Branching on symmetry in a 2-RDM bound: 8 electrons in 6 orbitals of thionyl imide with its N–S–O angle at 160°

Thionyl imide (HNOS, SMILES N=S=O), with its N–S–O angle set to 160°. Bond lengths in Å: N–S 1.52; S–O 1.44; N–H 1.01. We keep 8 electrons in 6 localized RHF/cc-pVDZ orbitals, and freeze the other 24. Filled in the mean field: 1 = σ(N–H), 2 = sp(S), 3 = p(O), 4 = π(N–S). Empty: 5 = π*(N–S–O), 6 = σ*(N–H).

H = Σ h_pq E_pq + ½ Σ (pq|rs)(E_pq E_rs − δ_qr E_ps), where E_pq = a_p†a_q + b_p†b_q, and a and b annihilate up and down electrons. Our bounds are for this finite model, defined by these rounded integrals, with h_pq = h_qp, (pq|rs) = (qp|rs) = (rs|pq) and all others zero. Repulsion integrals under 3 were replaced by their mean field. All energies are in millihartree.
h11 = −3487, h22 = −3190, h33 = −2708, h44 = −3026, h55 = −2737, h66 = −2279, h12 = −46, h16 = −306, h26 = −15, h34 = −35, h35 = 130, h45 = −71
(11|11) = 772, (11|22) = 282, (11|33) = 189, (11|44) = 442, (11|55) = 391, (11|66) = 668, (22|22) = 610, (22|33) = 328, (22|44) = 369, (22|55) = 386, (22|66) = 254, (33|33) = 641, (33|44) = 252, (33|55) = 355, (33|66) = 177, (44|44) = 472, (44|55) = 423, (44|66) = 393, (55|55) = 429, (55|66) = 350, (66|66) = 658
(13|13) = 3, (14|14) = 31, (15|15) = 27, (16|16) = 154, (23|23) = 10, (24|24) = 38, (25|25) = 50, (34|34) = 16, (35|35) = 83, (45|45) = 122, (46|46) = 12, (56|56) = 13
(11|12) = −4, (11|16) = 62, (11|34) = −49, (11|35) = −67, (11|45) = 141, (22|16) = 24, (22|26) = 8, (22|34) = 28, (22|35) = −36, (22|45) = −84, (33|12) = −6, (33|16) = 21, (33|34) = 24, (33|35) = 136, (33|45) = −55, (44|16) = 85, (44|26) = 3, (44|34) = −22, (44|35) = −64, (44|45) = 56, (55|12) = −4, (55|16) = 80, (55|26) = 3, (55|34) = −7, (55|35) = −22, (55|45) = 26, (66|12) = −3, (66|26) = 3, (66|34) = −42, (66|35) = −57, (66|45) = 122
(13|14) = −9, (13|15) = −8, (13|24) = −3, (13|25) = 3, (13|46) = −4, (13|56) = −5, (14|15) = 27, (14|24) = 3, (14|25) = −3, (14|36) = −4, (14|46) = 15, (14|56) = 16, (15|23) = 3, (15|24) = 6, (15|25) = −8, (15|36) = −4, (15|46) = 14, (15|56) = 17, (16|34) = −15, (16|35) = −18, (16|45) = 50, (23|24) = 15, (23|25) = −20, (24|25) = −42, (34|35) = 4, (34|45) = −40, (35|45) = −19, (36|46) = −3, (36|56) = −3, (46|56) = 12

We want a narrow window on the energy E of the lowest singlet. Does symmetry help more than further positivity conditions? The variational 2-RDM (two-electron reduced density matrix) lower bound, or bootstrap, is a semidefinite program. Its unknowns are the one- and two-body moments (expectation values), and it minimizes ⟨H⟩ under conditions that the true state meets. The moments that it finds, the minimizer, need not be those of any state. They can be taken real, and averaged over spin rotations and the changes of orbitals' signs that leave H unchanged. We start with the sum rules ⟨N⟩ = 8, ⟨E_pq N⟩ = 8⟨E_pq⟩ and ⟨S²⟩ = 0, and with ⟨O†O⟩ ≥ 0 for every O that removes two electrons (the P condition), adds two (Q) or moves one (G). Our plan from the start is to branch on a symmetry. In the first step we compare that with some cheap conditions, and then we set a target for the gap. At each later step we try further conditions, going on to larger ones, up to a limit, if none gains much. We shortlist them by their results, and from that list keep the cheapest that meets the target, or else the cheapest that gains at least nine tenths as much as the best.

For orbital 1, say, α1 = a1†a1, β1 = b1†b1, α1′ = 1 − α1, n1 = E11, m1 = 2 − n1, S1 is its spin, and z1, s1 and d1 project on zero, single and double occupation. A configuration lists the number of electrons in each orbital. The upper bound comes from a trial state, here the lowest singlet eigenvector, at −15124.992. Its main configurations, with their weights rounded down, are 222200 94.4%, 222020 2.8%, 221120 0.72%, 220220 0.70%, 022202 0.54%, 122111 0.24%. Numbers are computed in floating point unless they are called proved. Proved bounds are rounded outwards. Unproved energies and gains can be off by 1 in their last digit, as we round them so that they add up. Working uses the printed numbers, an expectation value given without working uses the unrounded moments, and a 0 may be a small number rounded.

Step 1. P, Q and G give −15126.732, which leaves a gap of 1.740. We show a few of the moments, rounded, in units of 10⁻⁴. We mostly pick ones that differ a lot from the trial state's, or that a test below depends on.
moment | meaning | trial state | minimizer
z1 | σ(N–H) empty | 59 | 72
m1n5 | holes in σ(N–H) times electrons in π*(N–S–O) | 54 | 135
m3n6 | holes in p(O) times electrons in σ*(N–H) | 8 | 53
n5n6 | electrons in π*(N–S–O) times electrons in σ*(N–H) | 43 | 138
S1·S5 | spin correlation of σ(N–H) and π*(N–S–O) | 7 | 14
E61² | a pair from σ(N–H) to σ*(N–H) | −1507 | −1606
E61E54 | electrons from σ(N–H) to σ*(N–H) and from π(N–S) to π*(N–S–O) | −803 | −891
Against the trial state, the minimizer changes the terms of H that move no electrons by +2.06. Among the others, it saves most on moving a pair from σ(N–H) to σ*(N–H) (−1.53), then two electrons from σ(N–H) and π(N–S) to π*(N–S–O) and σ*(N–H) (−0.95), then a pair from σ(N–H) to π*(N–S–O) (−0.66).
With K = n5 + n6 electrons excited, ⟨K(K − 1)⟩/⟨K⟩ would be 1 for double excitations alone. It is 1.01 in the trial state and 1.19 in the minimizer, whose excitations come in larger bunches.

To find the numbered tests, we scan thousands of simple inequalities at the minimizer, and pick a few that it breaks, favouring short ones with a large estimated gain.

(1) The spin of π*(N–S–O) can couple to σ(N–H) only while that holds one electron, and S1·S5 is −¾ in a singlet and ¼ in a triplet. So S1·S5 ≤ ¼ s1.
⟨¼ s1 − S1·S5⟩ = ¼(18) − 14 = −9.5, which is impossible. The trial state gives 1.1.

Erdahl's T1 condition is ⟨O†O + OO†⟩ ≥ 0 for any sum O of products of three annihilators. The three-body terms cancel. T2 is like T1, but for products of a creator followed by two annihilators. T2′ extends T2 by letting each of its two squares add its own single annihilators, on any of the same orbitals, to O. Braces limit O to some orbitals. Three sets in braces give the orbitals for each of O's three factors. Doublet or quartet limits O to that spin. We can ask that a few orbitals have a positive reduced density matrix, with only the electron numbers and spins that the other orbitals can complete. Its higher moments are new unknowns, shared with any other condition on those orbitals.
A condition's cost is its number of Lagrange multipliers: one for an equation or inequality, and r(r + 1)/2 for each spin block with r rows, which makes 2034 for P, Q and G. Its least eigenvalue is that of its matrix at the current minimizer, in the moments' units, with a row for each distinct product of operators. Its gain is the rise in the bound when we add it and solve again. A density matrix has a row for each allowed state. Higher moments are chosen to make the least eigenvalue as large as possible, even where kept conditions share them.
To search for good orbitals for a type of condition, we estimate the gains of many choices, solve with up to three of the most promising, and list the best. Other candidates may just take the orbitals of a numbered test. In all we solve with 10 conditions, and list 6.
condition | cost | least eigenvalue | gain
(1) alone | 1 | – | 0.167
density matrix of {1,5} | 15 | −4.8 | 0.167
quartet T1 | 210 | 0.02 | 0.000
density matrices of {1,4,5}, {1,4,6} and {1,5,6} | 273 | −2.1 | 0.963
T2′ on {1,4,5}†{6}{1,4,6} | 297 | −12 | 0.608
T2 on {1,5,6} | 423 | −16 | 0.342

Now consider symmetry. Every term of H changes the number of electrons in {1,2,6} by an even amount, so an eigenstate can be taken to have a definite parity there, which is that of the number of singly occupied orbitals.
{1,2,6} is even in the trial state, which requires four inequalities. The minimizer does worst on s1 + s2 − s6 ≥ 0, with ⟨s1 + s2 − s6⟩ = 18 + 2 − 27 = −7, which shows that it mixes in the other parity.

We can add the density matrix of such a set with both parities, or branch: solve once with only its even states and once with only its odd ones, and take the lower of the two bounds.
orbitals | both parities | even | odd | gain
{1,2,6} | −15126.471 | −15126.453 | −14692.483 | 0.279
As planned, we branch on {1,2,6}, which gains less than the best of the conditions above, even though we put a low cap on their cost. The density matrix with both parities already gives 0.261 of that gain. Adding all of T1 instead would gain 1.323 at a cost of 2695. The odd branch is already above the trial state, so only the even one needs more work, and its gap is 1.461. We set a target of 0.2. From now on, a density matrix keeps only the states that can occur in that branch.

Step 2.
moment | meaning | trial state | minimizer
d6 | σ*(N–H) doubly occupied | 58 | 70
m1n5 | holes in σ(N–H) times electrons in π*(N–S–O) | 54 | 110
m4n6 | holes in π(N–S) times electrons in σ*(N–H) | 36 | 74
n5n6 | electrons in π*(N–S–O) times electrons in σ*(N–H) | 43 | 105
E61² | a pair from σ(N–H) to σ*(N–H) | −1507 | −1595

(2) This tests the amplitude for moving two electrons from σ(N–H) and π*(N–S–O) to π(N–S) and σ*(N–H) with the T1 operators u = a1b4a6 and v = a1b1a5, writing (u,v) for ⟨u†v + vu†⟩.
(u,u) = ⟨α1β4α6 + α1′β4′α6′⟩ = ⟨½ n6 + ¼ m1m4 − ¼ m1n6 − ¼ m4n6 − ⅓ S1·S4 + ⅓ S1·S6 − ⅓ S4·S6⟩ = ½(159) + ¼(73) − ¼(297) − ¼(74) − ⅓(−11) + ⅓(−14) − ⅓(10) ≈ 0.7
(v,v) = ⟨α1β1α5 + α1′β1′α5′⟩ = ⟨½ n5 + z1 − ½ m1n5⟩ = ½(968) + 70 − ½(110) = 499
(u,v) = ⟨a6†b4†b1a5⟩ = ⟨⅓ E41E65 + ⅙ E61E45⟩ = ⅓(−295) + ⅙(244) ≈ −58
For O = 8u + v, (O,O) = 64(0.7) + 499 + 16(−58) ≈ −384, which is impossible. The trial state gives 185. Mixing in 384/569 ≈ 67% of the trial state would repair it, so alone it can close at most that much of the gap.

(3) W = 3 S1·S6 + 2 S5·S6 vanishes unless σ*(N–H) has an unpaired electron. If only orbital 1 has one too, W ≥ −9/4, and if only 5 has, W ≥ −3/2. If both have, W is 5/4 in the quartet and −5/4 ± ½√7 in the doublets. So, rounding down, W ≥ −(21/8) s6.
⟨(21/8) s6 + 3 S1·S6 + 2 S5·S6⟩ = (21/8)(20) + 3(−14) + 2(−13) = −15.5, which is impossible. The trial state gives 6.9. So alone it can close at most 15.5/22.4 ≈ 69% of the gap.

We solve with 16 conditions, and list 9.
condition | cost | least eigenvalue | gain
(2) alone | 1 | – | 0.169
(3) alone | 1 | – | 0.139
density matrix of {1,5,6} | 80 | −1.4 | 0.657
T2′ on {4,5}†{6}{1,6} | 108 | −7.8 | 0.239
T2 on {5,6}†{1,6}{4,6} | 126 | −11 | 0.554
T1 on {1,4,5,6} | 220 | −15 | 0.689
density matrices of {1,4,5}, {1,4,6} and {1,5,6} | 240 | −1.4 | 0.725
quartet T2 on {3,4,5,6}†{1,5,6}{4,5,6} | 300 | −15 | 0.938
density matrix of {1,4,5,6} | 364 | −1.7 | 1.307
We keep the density matrix of {1,4,5,6}, and the gap falls to 0.154.

That meets the target. Without branching, the same addition and the density matrix of {1,2,6} with both parities would leave 0.155. For comparison, the even branch would leave 0.390 with all of T1 at a cost of 2695, or 0.017 with all of T2′ at a cost of 30201.

For the conditions that we kept, the Lagrange multipliers write H as a constant plus terms with nonnegative expectation values (a sum-of-squares certificate, too long to print). Rounding them and the trial state, checking in exact arithmetic and rounding the result outwards proves that the odd branch is at least −14692.484, and that −15125.146 ≤ E ≤ −15124.991.
Evaluating the certificate in the trial state shows where the remaining gap is, rounded so as to add up: 0.004 in P, 0.025 in Q, 0.109 in G, 0.001 in the density matrix of {1,2,6} and 0.015 in the density matrix of {1,4,5,6}.